The order of the low levels of two electrons on charges 1, 3/2, 1, 1 and 1 (centred square, R = 2 bohr)

Two electrons move in the continuum around fixed point charges: X(2), X(3), X(4) and X(5) go round a square, at a distance R from X(1) at its centre, where R = 2. In atomic units Ĥ = h₁ + h₂ + 1/r₁₂, with h = −∇²/2 − 1/r_X(1) − (3/2)/r_X(2) − 1/r_X(3) − 1/r_X(4) − 1/r_X(5). Energies omit the Coulomb energy among the centres, 3·1/2 + (3/2)/2 + 2·1/2.828 + 2·(3/2)/2.828 + 1/4 + (3/2)/4 ≈ 4.643. The point group is C2v, with X(1) at (0, 0, −0.18), X(2) at (0, 0, 1.82), X(3) at (0, 2.00, −0.18) and X(4) at (0, 0, −2.18) and the others placed by symmetry. Levels are numbered 1¹A₁, 2¹A₁, … in each sector. How much of their order can be proved?

Bounds are rounded outwards (lower ones down, upper ones up). Gaps come from the printed numbers.

The states of h below −0.797 are counted by the eigenvalues above 1 of its Birman–Schwinger kernel. Expanding that in 1425 Sturmians, with a bound on the rest, shows that eigenvalue number 24 is at most 0.98, so there are only 23: 10×a₁ + 6×b₂ + 5×b₁ + 2×a₂. Gaussian orbitals |i⟩ approximate those, and b₁ + a₂ + 3×a₁ + 3×b₂ more allow for correlation. Bounds on their residuals prove h ≥ Σ eᵢ|i⟩⟨i| − 0.797(1 − P), where P projects on all 31. These are the main ones used below, with their radius about the centre of charge, their mean inverse distance from each kind of centre (which shows where they sit) and their e:

orbital | √⟨r²⟩ | ⟨1/r_X(1)⟩ | ⟨1/r_X(2)⟩ | ⟨1/r_X(3)⟩ | ⟨1/r_X(4)⟩ | e
1a₁ | 1.55 | 0.94 | 0.89 | 0.47 | 0.40 | −2.8177
2a₁ | 1.93 | 0.71 | 1.05 | 0.42 | 0.50 | −2.3914
1b₂ | 2.11 | 0.56 | 0.40 | 0.72 | 0.37 | −2.1107
3a₁ | 2.36 | 0.55 | 0.44 | 0.43 | 0.98 | −1.8550
4a₁ | 2.4 | 0.73 | 0.39 | 0.64 | 0.38 | −1.7251
1b₁ | 2.2 | 0.56 | 0.44 | 0.40 | 0.37 | −1.6903
2b₂ | 2.7 | 0.42 | 0.47 | 0.40 | 0.35 | −1.4018

Without repulsion a configuration has its bare energy, the sum of its e. A state with an electron outside P is only known to lie above −2.8177 − 0.797 = −3.6147, a ceiling on every bound from these orbitals. Bazley's projection restores part of the repulsion: by Cauchy–Schwarz, 1/r₁₂ is at least the operator that is (Q r₁₂ Q)⁻¹ on a set Q of configurations and 0 elsewhere, so that replacement lowers every level. Here Q holds all 961 products, and the true Ĥ in the same space gives upper bounds (30 s). Each gap is relative to the level's distance below the one-electron ion at −2.816.

level | leading configuration (uncertified) | its bare energy | lower | upper | gap
1¹A₁ | (1a₁)² 91% | −2.8177 − 2.8177 = −5.6354 | −5.047 | −5.022 | 1.1%
1³A₁ | 1a₁ 2a₁ 98% | −2.8177 − 2.3914 = −5.2091 | −4.803 | −4.794 | 0.46%
2¹A₁ | 1a₁ 2a₁ 83% | −2.8177 − 2.3914 = −5.2091 | −4.559 | −4.523 | 2.1%
1³B₂ | 1a₁ 1b₂ 98% | −2.8177 − 2.1107 = −4.9284 | −4.530 | −4.521 | 0.53%
1¹B₂ | 1a₁ 1b₂ 91% | −2.8177 − 2.1107 = −4.9284 | −4.445 | −4.426 | 1.2%
3¹A₁ | 1a₁ 3a₁ 51% | −2.8177 − 1.8550 = −4.6727 | −4.347 | −4.331 | 1.1%
2³A₁ | 1a₁ 3a₁ 96% | −2.8177 − 1.8550 = −4.6727 | −4.299 | −4.284 | 1.0%
3³A₁ | 1a₁ 4a₁ 97% | −2.8177 − 1.7251 = −4.5428 | −4.156 | −4.135 | 1.6%
4¹A₁ | (2a₁)² 34% | −2.3914 − 2.3914 = −4.7828 | −4.147 | −4.100 | 3.7%
2³B₂ | 2a₁ 1b₂ 97% | −2.3914 − 2.1107 = −4.5021 | −4.122 | −4.113 | 0.69%
1³B₁ | 1a₁ 1b₁ 96% | −2.8177 − 1.6903 = −4.5080 | −4.105 | −4.090 | 1.2%
2¹B₂ | 2a₁ 1b₂ 85% | −2.3914 − 2.1107 = −4.5021 | −4.076 | −4.059 | 1.4%
5¹A₁ | 1a₁ 4a₁ 50% | −2.8177 − 1.7251 = −4.5428 | −4.067 | −4.005 | 5.2%
1¹B₁ | 1a₁ 1b₁ 90% | −2.8177 − 1.6903 = −4.5080 | −4.047 | −4.019 | 2.3%
4³A₁ | 2a₁ 3a₁ 95% | −2.3914 − 1.8550 = −4.2464 | −3.903 | −3.889 | 1.3%
3³B₂ | 1a₁ 2b₂ 94% | −2.8177 − 1.4018 = −4.2195 | −3.848 | −3.838 | 0.98%

The same calculation puts every other level at −3.829 or above, so exactly 8·1 + 8·3 = 32 states lie lower, counting each level's spin and spatial degeneracy. The proved order is 1¹A₁ < 1³A₁ < {2¹A₁, 1³B₂} < 1¹B₂ < 3¹A₁ < 2³A₁ < {3³A₁, 4¹A₁, 2³B₂, 1³B₁} < {2¹B₂, 5¹A₁, 1¹B₁} < 4³A₁ < 3³B₂, with chains of overlapping enclosures in braces. Within braces, 3³A₁ lies below 2³B₂; 2³B₂ lies below 1³B₁; 2¹B₂ lies below 1¹B₁. Repulsion puts 2³B₂ below 5¹A₁, although 2a₁ 1b₂ starts 0.0407 above 1a₁ 4a₁.

Separate Temple–Lehmann bounds with correlated Gaussians narrow 1¹A₁ to [−5.026543, −5.026340], 1³A₁ to [−4.795778, −4.795632] and 1³B₂ to [−4.522497, −4.522303]. That sharpens the order to 1¹A₁ < 1³A₁ < 2¹A₁ < 1³B₂ < 1¹B₂ < 3¹A₁ < 2³A₁ < {3³A₁, 4¹A₁, 2³B₂, 1³B₁} < {2¹B₂, 5¹A₁, 1¹B₁} < 4³A₁ < 3³B₂. Within braces, 3³A₁ lies below 2³B₂; 2³B₂ lies below 1³B₁; 2¹B₂ lies below 1¹B₁.

Where one configuration makes up at least half of both a triplet and a singlet of the same symmetry, the best of these enclosures test Hund's rule. The means are those of the pure configuration in each spin:

configuration | levels | ⟨r₁₂⟩ | ⟨1/r₁₂⟩ | singlet − triplet | lower level
1a₁ 2a₁ | 1³A₁, 2¹A₁ | 2.63, 1.67 | 0.431, 0.821 | [0.236632, 0.272778] | triplet
1a₁ 1b₂ | 1³B₂, 1¹B₂ | 2.69, 2.23 | 0.422, 0.568 | [0.077303, 0.096497] | triplet
1a₁ 3a₁ | 2³A₁, 3¹A₁ | 2.87, 2.77 | 0.403, 0.497 | [−0.063, −0.032] | singlet
1a₁ 4a₁ | 3³A₁, 5¹A₁ | 2.73, 2.60 | 0.418, 0.553 | [0.068, 0.151] | triplet
2a₁ 1b₂ | 2³B₂, 2¹B₂ | 2.80, 2.61 | 0.403, 0.479 | [0.037, 0.063] | triplet
1a₁ 1b₁ | 1³B₁, 1¹B₁ | 2.63, 2.31 | 0.440, 0.553 | [0.043, 0.086] | triplet